A particle in a convex octagon

The vertices are A(1, 0), B(8, 1), C(9, 3), D(9, 6), E(5, 8), F(4, 8), G(2, 6) and H(0, 1). Bound the lowest eigenvalue λ of the continuum −∇² with hard walls.

Bounds are rounded outwards (lower ones down, upper ones up), and mean energies are rounded up. Gaps and errors come from the printed bounds.

Each side has a linear function d that vanishes on it, and a point's distance from it is d/|∇d|.

side | function | length | value at (5, 4) | length/distance
AB | d₁ = 7y + 1 − x | 5√2 | 24 | 25/12
BC | d₂ = y + 15 − 2x | √5 | 9 | 5/9
CD | d₃ = 9 − x | 3 | 4 | 3/4
DE | d₄ = 21 − x − 2y | 2√5 | 8 | 5/4
EF | d₅ = 8 − y | 1 | 4 | 1/4
FG | d₆ = x + 4 − y | 2√2 | 5 | 4/5
GH | d₇ = 5x + 2 − 2y | √29 | 19 | 29/19
HA | d₈ = x + y − 1 | √2 | 8 | 1/4

The area is S = 51, the perimeter P = 27.407, and the last column adds up to Q = 7.4652. As d₁ + 2d₄ + 3d₆ = 55, the inradius is R ≤ 55/(5√2 + 2√5 + 3√2) ≤ 3.485. With j = 2.4048255… the first zero of J₀, the classical inequalities for convex regions give:

name | inequality | bound
Hersch | λ ≥ (π/2R)² | 0.2031
Makai | λ ≥ (πP/4S)² | 0.1781
Faber–Krahn | λ ≥ πj²/S | 0.3562
Pólya–Szegő | λ ≤ j²Q/2S | 0.4233
Pólya | λ ≤ (πP/2S)² | 0.7126

Next, |∇ψ|² = (∂yψ)² + (∂xψ)². The longest chords in these directions are (53/7)×(0, 1) (between F and (4, 3/7)) and (41/5)×(1, 0) (between C and (4/5, 3)). On a chord t×v, the squared derivative along v costs at least π²/t², so λ ≥ π²(49/2809 + 25/1681) ≥ 0.3189.

Barta's bound is the infimum of −∇²φ/φ for a positive φ. With φ = d₁^0.7 d₂^0.5 d₃^0.5 d₄^0.6 d₅^0.4 d₆^0.2 d₇^0.8 d₈^0.5 that ratio is

10.5/d₁² + 1.25/d₂² + 0.25/d₃² + 1.2/d₄² + 0.24/d₅² + 0.32/d₆² + 4.64/d₇² + 0.5/d₈² − 6.3/(d₁d₂) − 0.7/(d₁d₃) + 10.92/(d₁d₄) + 3.92/(d₁d₅) + 2.24/(d₁d₆) + 21.28/(d₁d₇) − 4.2/(d₁d₈) − 1/(d₂d₃) + 0.4/(d₂d₅) + 0.6/(d₂d₆) + 9.6/(d₂d₇) + 0.5/(d₂d₈) − 0.6/(d₃d₄) + 0.2/(d₃d₆) + 4/(d₃d₇) + 0.5/(d₃d₈) − 0.96/(d₄d₅) − 0.24/(d₄d₆) + 0.96/(d₄d₇) + 1.8/(d₄d₈) − 0.16/(d₅d₆) − 1.28/(d₅d₇) + 0.4/(d₅d₈) − 2.24/(d₆d₇) − 2.4/(d₇d₈).

Exact Bernstein coefficients on 10 triangles show it to be at least 0.285. At (5.2, 4.2), where d = (25.2, 8.8, 3.8, 7.4, 3.8, 5, 19.6, 8.4), it is 0.2864. This bound is below Faber–Krahn's.

Crouzeix–Raviart elements prove λ₂ ≥ 0.864, so Temple's bound is mean − variance/(0.864 − mean). The trial states are d₁d₂d₃d₄d₅d₆d₇d₈ times a polynomial. The mean energy and variance below belong to the polynomial that is best for Temple, and Rayleigh's upper bound has its own.

degree | terms | mean | variance | Temple | Rayleigh | gap/Rayleigh | time
0 | 1 | 0.4723 | 0.09673 | 0.2253 | 0.4723 | 52% | 7 ms
1 | 3 | 0.4580 | 0.09096 | 0.2339 | 0.4344 | 46% | 8 ms
2 | 6 | 0.45598 | 0.0847 | 0.2483 | 0.4083 | 39% | 10 ms
4 | 15 | 0.4676 | 0.0727 | 0.2841 | 0.3949 | 28% | 20 ms
6 | 28 | 0.4685 | 0.0646 | 0.3051 | 0.3910 | 22% | 20 ms
8 | 45 | 0.46551 | 0.05832 | 0.3191 | 0.38973 | 18% | 40 ms

Lehmann–Goerisch with 1181 quintic finite-element functions gives 0.3887415 ≤ λ ≤ 0.3887419. Measured from the latter, Temple's error at degree 8 is about 70 times Rayleigh's. At G, with 156.8°, ψ grows as r^1.15, but these polynomials as r².